Anderson's cluster bound for the transverse-field Ising model on the infinite square lattice

Each site is bonded to its four nearest neighbours. With Pauli matrices, H = Σ J ZᵢZⱼ − Σ h Xᵢ. Enclose the ground-state energy per site, e₀, for
  (a) J = −1; h = 3
  (b) J = −1; h = 2

Bounds are rounded outwards (lower ones down, upper ones up). Percentages come from the rounded numbers as printed.

(a) The lattice contains an open ladder of three rungs, with bonds 1–2, 1–3, 2–4, 3–4, 3–5, 4–6, 5–6. Let K be the same model on this cluster, with J = −4; h = 9 on sites 3, 4 and 6 elsewhere. Its couplings total ΣJ = −28, Σh = 42, which is what H has for 14 sites, counting half of each bond at a site. The lattice's symmetries reach every site and every bond, so all copies of K add up to a multiple of H. Hence e₀ is at least K's lowest level divided by that number of sites.

No off-diagonal element is positive, so by Perron–Frobenius some ground state is nonnegative and has every symmetry. Up to the site permutations (1 5)(2 6) and (1 2)(3 4)(5 6), and flipping all spins, the amplitudes (with their weights) are ψ₁ on ↑↑↑↑↑↑ (2), ψ₂ on ↓↑↑↑↑↑ (8), ψ₃ on ↑↑↓↑↑↑ (4), ψ₄ on ↓↓↑↑↑↑ (4), ψ₅ on ↓↑↓↑↑↑ (8), ψ₆ on ↓↑↑↓↑↑ (8), ψ₇ on ↓↑↑↑↓↑ (4), ψ₈ on ↓↑↑↑↑↓ (4), ψ₉ on ↑↑↓↓↑↑ (2), ψ₁₀ on ↓↓↓↑↑↑ (4), ψ₁₁ on ↓↓↑↑↓↑ (8), ψ₁₂ on ↓↑↓↑↓↑ (2), ψ₁₃ on ↓↑↓↑↑↓ (4), ψ₁₄ on ↓↑↑↓↓↑ (2). The weight w counts the configurations that share an amplitude. K is symmetric for the squared norm Σ wψ², and ⟨K⟩ = Σ wψ(Kψ)/Σ wψ². On the amplitudes, K acts as
  (Kψ)₁ = −28ψ₁ − 24ψ₂ − 18ψ₃
  (Kψ)₂ = −6ψ₁ − 12ψ₂ − 6ψ₄ − 9ψ₅ − 9ψ₆ − 6ψ₇ − 6ψ₈
  (Kψ)₃ = −9ψ₁ − 4ψ₃ − 12ψ₅ − 12ψ₆ − 9ψ₉
  (Kψ)₄ = −12ψ₂ − 12ψ₄ − 18ψ₁₀ − 12ψ₁₁
  (Kψ)₅ = −9ψ₂ − 6ψ₃ − 4ψ₅ − 6ψ₁₀ − 9ψ₁₁ − 6ψ₁₂ − 6ψ₁₃
  (Kψ)₆ = −9ψ₂ − 6ψ₃ + 12ψ₆ − 6ψ₁₀ − 9ψ₁₁ − 6ψ₁₃ − 6ψ₁₄
  (Kψ)₇ = −12ψ₂ + 4ψ₇ − 12ψ₁₁ − 9ψ₁₂ − 9ψ₁₄
  (Kψ)₈ = −12ψ₂ + 4ψ₈ − 12ψ₁₁ − 18ψ₁₃
  (Kψ)₉ = −18ψ₃ + 4ψ₉ − 24ψ₁₁
  (Kψ)₁₀ = −18ψ₄ − 12ψ₅ − 12ψ₆ − 4ψ₁₀
  (Kψ)₁₁ = −6ψ₄ − 9ψ₅ − 9ψ₆ − 6ψ₇ − 6ψ₈ − 6ψ₉ + 4ψ₁₁
  (Kψ)₁₂ = −24ψ₅ − 18ψ₇ − 4ψ₁₂
  (Kψ)₁₃ = −12ψ₅ − 12ψ₆ − 18ψ₈ + 12ψ₁₃
  (Kψ)₁₄ = −24ψ₆ − 18ψ₇ + 28ψ₁₄
For any positive ψ, the lowest level is a weighted average of the entry-by-entry ratios Kψ/ψ, as the overlap of ψ with that nonnegative ground state shows. So the least ratio is a lower bound (Barta). ψ = (81, 38, 34, 34, 26, 18, 20, 19, 22, 27, 19, 23, 15, 11) gives Kψ = (−3792, −1776, −1591, −1578, −1211, −819, −910, −878, −980, −1248, −890, −1076, −690, −484), so e₀ ≥ (−890/19)/14 = −445/133 ≥ −3.3459.

For an upper bound, give every site the unnormalized amplitudes (9, 4) on ↑, ↓, with ⟨Z⟩ = 65/97 and ⟨X⟩ = 72/97. With 2 bonds per site, e₀ ≤ −2·(65/97)·(65/97) − 3·(72/97) ≤ −3.1248.

Hence −3.3459 ≤ e₀ ≤ −3.1248, a gap of 7.1% of the trial energy's depth below the spectrum's mean (at 0).

(b) The lattice contains a star with four arms, with bonds 1–2, 1–3, 1–4, 1–5. Let K be the same model on this cluster, with J = −2; h = 4 on site 1 and 1 elsewhere. Its couplings total ΣJ = −8, Σh = 8, which is what H has for 4 sites.

Up to the site permutations (2 3 4 5) and (2 3), and flipping all spins, the amplitudes (with their weights) are ψ₁ on ↑↑↑↑↑ (2), ψ₂ on ↓↑↑↑↑ (2), ψ₃ on ↑↓↑↑↑ (8), ψ₄ on ↓↓↑↑↑ (8), ψ₅ on ↑↓↓↑↑ (12). Now
  (Kψ)₁ = −8ψ₁ − 4ψ₂ − 4ψ₃
  (Kψ)₂ = −4ψ₁ + 8ψ₂ − 4ψ₄
  (Kψ)₃ = −ψ₁ − 4ψ₃ − 4ψ₄ − 3ψ₅
  (Kψ)₄ = −ψ₂ − 4ψ₃ + 4ψ₄ − 3ψ₅
  (Kψ)₅ = −2ψ₃ − 2ψ₄ − 4ψ₅
ψ = (99, 25, 32, 14, 15) gives Kψ = (−1020, −252, −328, −142, −152), so e₀ ≥ (−340/33)/4 = −85/33 ≥ −2.5758.

For an upper bound, give every site the unnormalized amplitudes (7, 2) on ↑, ↓, with ⟨Z⟩ = 45/53 and ⟨X⟩ = 28/53. With 2 bonds per site, e₀ ≤ −2·(45/53)·(45/53) − 2·(28/53) = −7018/2809 ≤ −2.4983.

Hence −2.5758 ≤ e₀ ≤ −2.4983, a gap of 3.1% of the trial energy's depth below the spectrum's mean (at 0).